The mixture A₆B₂ in a two-dimensional trap, with Gaussian forces

Six bosons A of mass 1 and two bosons B of mass 2 move in ℝ², each with p²/2m + ½mx² (ħ = ω = 1). A pair at distance r has V = −exp(−r²) for AA, V = −2 exp(−r²) for AB and V = exp(−r²) for BB. E is the ground-state energy.

Bounds, including those on the pairs' levels, are rounded outwards (lower ones down, upper ones up). The gap and percentages come from the printed numbers.

The total mass is 6 + 4 = 10. Post's identity makes H − 1 a sum of pair terms ½wp² + ½kr² + V, with k = mm′/10 and w = (m + m′)²/(10mm′). Bazley's projection certifies their levels.
pair | number | k | w | √(wk) | first order | level ≥
AA | 15 | 1/10 | 2/5 | 0.2000 | 0.2000 − 0.3333 | −0.2746
AB | 12 | 1/5 | 9/20 | 0.3000 | 0.3000 − 0.8000 | −0.8418
BB | 1 | 2/5 | 2/5 | 0.4000 | 0.4000 + 0.5000 | 0.8014
So E ≥ 1 − 15 × 0.2746 − 12 × 0.8418 + 0.8014 = −12.4192.

The internal kinetic energy of A₆ and B₂ can be reshared, since any normalized mix of pᵢ − P/N, pⱼ − P′/N′ and two species' relative momentum is conjugate to r, with P and P′ their total momenta. A share s from N bosons of total mass M gives like pairs w = 4s/M, and n unlike pairs √w = Σ√(s(N − 1)²/Mn) + √((M + M′)²/10MM′n). A gives 0.555 (was 3/5) to AA and 0.445 (was 2/5) to AB; B gives 0.962 (was 3/5) to AB and 0.038 (was 2/5) to BB (0.35 s to optimize).
pair | w, rounded down | √(wk) | first order | level ≥
AA | 0.555 × 2/3 ≥ 0.37000 | 0.1924 | 0.1924 − 0.3421 | −0.2956
AB | [√(0.445 × 25/72) + √(0.962 × 1/48) + √(5/144)]² ≥ 0.51982 | 0.3224 | 0.3224 − 0.7656 | −0.7724
BB | 0.038 × 1 ≥ 0.038000 | 0.1233 | 0.1233 + 0.7644 | 0.6240
Now E ≥ 1 − 15 × 0.2956 − 12 × 0.7724 + 0.6240 = −12.0788.

From above take exp(−½Σar²), with a = 0.29 for AA, 0.62 for AB and 0.42 for BB. A pair has ⟨r²⟩ = R and ⟨exp(−r²)⟩ = (1 + R)^(−1), where R is its resistance in a network of conductances a. Modes within A have stiffness 6 × 0.29 + 2 × 0.62 = 2.98 and within B have stiffness 6 × 0.62 + 2 × 0.42 = 4.56. Energies are rounded up.
pair | R | (1/2)a(1/m + 1/m′) | (1/2)kR | ⟨V⟩ | all such pairs
AA | 2/2.98 ≈ 0.67114 | 0.2900 | 0.0336 | −0.5983 | −4.1205
AB | (5/6)/2.98 + (1/2)/4.56 + 1/7.440 ≈ 0.5237 | 0.4650 | 0.0524 | −1.3125 | −9.5412
BB | 2/4.56 ≈ 0.4386 | 0.2100 | 0.0878 | 0.6952 | 0.9930
With the centre of mass, E ≤ −11.6687.

So −12.0788 ≤ E ≤ −11.6687. The gap 0.4101 is 1.6% of the trial state's Σ|⟨V⟩| = 25.4, and resharing closed 45% of Post's. Gaussians of the unrounded widths overshoot the reshared levels by totals of 0.0983 for AA, 0.1031 for AB and 0.2023 for BB, leaving 0.0064 for the trial state's extra kinetic energy and rounding. Attraction wins, as E is below the free 8. Without the trap this state has internal energy −13.889 or less, so some of the atoms bind by themselves.

Changing only AB gives:
V for AB | A's share to AB | Post | reshared | upper
2 exp(−r²) | 0.1 | 6.255 | 7.066 | 9.825
−exp(−r²) | 0.303 | −4.750 | −4.511 | −4.179
−4 exp(−r²) | 0.607 | −29.955 | −28.799 | −28.340